Is there a gap in a qutrit chain with the moves 01 ↔ 02 ↔ 10 and 12 ↔ 21?

Each site of an infinite chain has the states |0⟩, |1⟩, |2⟩, and H = Σhᵢ, where hᵢ acts on 2 consecutive sites as P₁ + 3P₂ + P₃, with orthogonal projectors on
P₁: 2|01⟩ − |02⟩ + 2|10⟩
P₂: 2|12⟩ − |21⟩
P₃: the span of |11⟩, |20⟩, |22⟩
Bound Δ, the infimum of the positive spectrum over all finite defects and domain walls between zero-energy states.

Lower bounds on the levels εₘ are rounded down.

The moves conserve the count N(1) + N(2). Up to period 3, the repeating pattern on which no term acts is 0.

On 3 sites, h₁+h₂ splits the strings on which it acts into connected classes:
001 002 010 020 100: [[4,−2,4,0,0], [−2,1,−2,0,0], [4,−2,8,−2,4], [0,0,−2,10,−2], [0,0,4,−2,4]]/9, eigenvalues 0 (×2), 4/9, 1, 14/9
011 012 021 022 101 102 110: [[65,0,−10,0,20,0,0], [0,128,−54,−10,0,20,0], [−10,−54,32,0,−10,0,0], [0,−10,0,50,0,−10,0], [20,0,−10,0,40,−10,20], [0,20,0,−10,−10,25,−10], [0,0,0,0,20,−10,65]]/45, eigenvalues 0.0543, 0.330, 0.578, 1.15, …
111 (and 2 more with this spectrum): 2
112 121 211 (and 1 more with this spectrum): [[17,−6,0], [−6,15,−6], [0,−6,8]]/5, characteristic polynomial 25x³ − 200x² + 439x − 228, eigenvalues 0.754, 2.61, 4.64
120 201 202 210: [[153,0,0,−54], [0,65,−10,20], [0,−10,50,−10], [−54,20,−10,47]]/45, characteristic polynomial (x − 1)(9x³ − 54x² + 79x − 22), eigenvalues 0.363, 1, 1.72, 3.92
200: 1

Lower bounds. Let εₘ be the least nonzero level of m consecutive terms with open ends. Terms more than 1 apart commute, so their products are ≥ 0, and ‖h‖ ≤ 3. Squaring the block and adding its translates, as Knabe did, then gives Δ ≥ (mεₘ − 3)/(m − 1), which no length below makes positive. A semidefinite program also looks for a γ for which H² − γH splits into positive m-term pieces and positive distant products, so Δ ≥ γ.
m | largest matrix | εₘ ≥ | in the class of | unknowns in the program | γ | seconds
2 | 7 | 0.0543 | 011 | 5 | fails (≈ −0.89) | 0.03
3 | 17 | 0.0558 | 0011 | 60 | fails (≈ −0.0058) | 0.05
4 | 49 | 0.0474 | 00011 | 436 | fails (≈ −0.00070) | 0.2
5 | 129 | 0.0357 | 000011 | – | not run | 0.06
6 | 351 | 0.0262 | 0000011 | – | not run | 0.3

Upper bounds. H maps a finite defect in such patterns only to other shapes and positions of it, and any positive level among these is at least Δ (z is the Bloch phase per step, tried at ±1). A search of hundreds of defects for low levels gave this example:
- …000 1 000… and …000 2 000… form a closed class, which travels in steps of 1. On it 9H = [[8+4z+4z⁻¹,−2−2z⁻¹], [−2−2z,10]]. Its rank is 1 at z = −1, with null vector (1, 0), but 2 at z = 1. So a band rises continuously from zero, as about 0.40 times the squared change in wave number.

Hence Δ = 0, and no block of any length could give a positive bound.